Charge transfer with four strictly correlated electrons on 7 sites of a Lieb lattice

A finite lattice model has four electrons, at most one per site. The sites are A (0,0), B (1,0), C (1,1), D (0,2), E (1,2), F (2,2), G (3,2):

  A B
    C
  D E F G

The Coulomb pair energy 60/r is rounded to w = 60, 42, 30, 27, 21, 20, 17 at squared distances r² = 1, 2, 4, 5, 8, 9, 13. For 0 ≤ x ≤ 0.8 the mean occupations are ρ = A 0.2 + x, B 0.9, C 1 − x, D 0.2, E 0.7, F 0.9 − x, G 0.1 + x. A plan is a mixture of configurations (lists of occupied sites) with these means, and V(x) is the least mean repulsion of any plan.

The pair energies are
   B  C  D  E  F  G
A 60 42 30 27 21 17
B    60 27 30 27 21
C       42 60 42 27
D          60 30 20
E             60 30
F                60

Lower bounds. For a potential u on the sites, let c be the least of repulsion minus summed u over the 35 configurations. Averaging over a plan gives V(x) ≥ c + Σ u_i ρ_i(x), a line of slope u_A + u_G − u_C − u_F. Each u below is optimal at the stated x, and a configuration that attains c is in brackets.
1. At x = 0, u = (24, 51, 78, 0, 51, 59, 8) has c = 252 − 212 = 40 (ABCF) and Σuρ = 218.3 − 105x, so V ≥ 258.3 − 105x.
2. At x = 0.8, u = (30, 49, 57, 0, 15, 31, 6) has c = 252 − 167 = 85 (ABCF) and Σuρ = 146.1 − 52x, so V ≥ 231.1 − 52x.
3. Lines 1 and 2 cross at x ≈ 0.51, where u = (24, 49, 67, 0, 40, 46, 6) has c = 252 − 186 = 66 (ABCF) and Σuρ = 185.9 − 83x, so V ≥ 251.9 − 83x.
4. Lines 1 and 3 cross at x ≈ 0.29, where u = (24, 49, 76, 0, 49, 55, 6) has c = 252 − 204 = 48 (ABCF) and Σuρ = 209.3 − 101x, so V ≥ 257.3 − 101x.
5. Lines 2 and 3 cross at x ≈ 0.67, where u = (24, 45, 63, 0, 27, 33, 2) has c = 252 − 165 = 87 (ABCF) and Σuρ = 157.1 − 70x, so V ≥ 244.1 − 70x.
6. Lines 2 and 5 cross at x ≈ 0.72, where u = (26, 45, 57, 0, 19, 31, 2) has c = 252 − 159 = 93 (ABCF) and Σuρ = 144.1 − 60x, so V ≥ 237.1 − 60x.

Upper bounds. At both ends, and wherever the highest line changes, a plan attains it:
x = 0: 0.5 BCEF + 0.2 BCDF + 0.1 ABCF + 0.1 ACEF + 0.1 BCEG costs 0.5·279 + 0.2·228 + 0.1·252 + 0.1·252 + 0.1·228 = 258.3.
Lines 1 and 4, x = 1/4 = 0.25: 0.35 BCEG + 0.25 ABEF + 0.2 BCDF + 0.1 ABCF + 0.1 ACEF costs 0.35·228 + 0.25·225 + 0.2·228 + 0.1·252 + 0.1·252 = 232.05.
Lines 4 and 3, x = 5.4/18 = 0.3: 0.3 ABEF + 0.3 BCEG + 0.2 BCDF + 0.1 ABCF + 0.1 ACEG costs 0.3·225 + 0.3·228 + 0.2·228 + 0.1·252 + 0.1·203 = 227.
Lines 3 and 5, x = 7.8/13 = 0.6: 0.6 ABEG + 0.2 BCDF + 0.1 ABCF + 0.1 ACEG costs 0.6·185 + 0.2·228 + 0.1·252 + 0.1·203 = 202.1.
Lines 5 and 6, x = 7/10 = 0.7: 0.7 ABEG + 0.1 ABCF + 0.1 ACDF + 0.1 BCDG costs 0.7·185 + 0.1·252 + 0.1·207 + 0.1·197 = 195.1.
Lines 6 and 2, x = 6/8 = 0.75: 0.7 ABEG + 0.1 ABCF + 0.1 ACDG + 0.05 ABDF + 0.05 BCDG costs 0.7·185 + 0.1·252 + 0.1·178 + 0.05·195 + 0.05·197 = 192.1.
x = 0.8: 0.7 ABEG + 0.1 ABCG + 0.1 ABDF + 0.1 ACDG costs 0.7·185 + 0.1·227 + 0.1·195 + 0.1·178 = 189.5.
Mixing neighbouring plans attains it in between, so V is exact throughout. Its greatest sag below its end-to-end chord is 5.5, and relative to that the largest gap was 89% with 2 lines, 17% with 3 or 4 and 4.0% with 5.

At a kink two potentials are optimal, so their difference stops a combination of counts n from fluctuating:
x | slope | in every optimal plan
0.25 | −105 → −101 | n(AD) − n(F) = 0
0.3 | −101 → −83 | n(CEF) = 2
0.6 | −83 → −70 | 4n(AD) − 9n(EF) = −5
0.7 | −70 → −60 | n(A) − n(F) − 3n(C) − 4n(E) = −3, and also n(CE) = 1
0.75 | −60 → −52 | n(ABG) − n(E) = 2
For any bias b between −101 and −83, V(x) − bx is least at x = 0.3.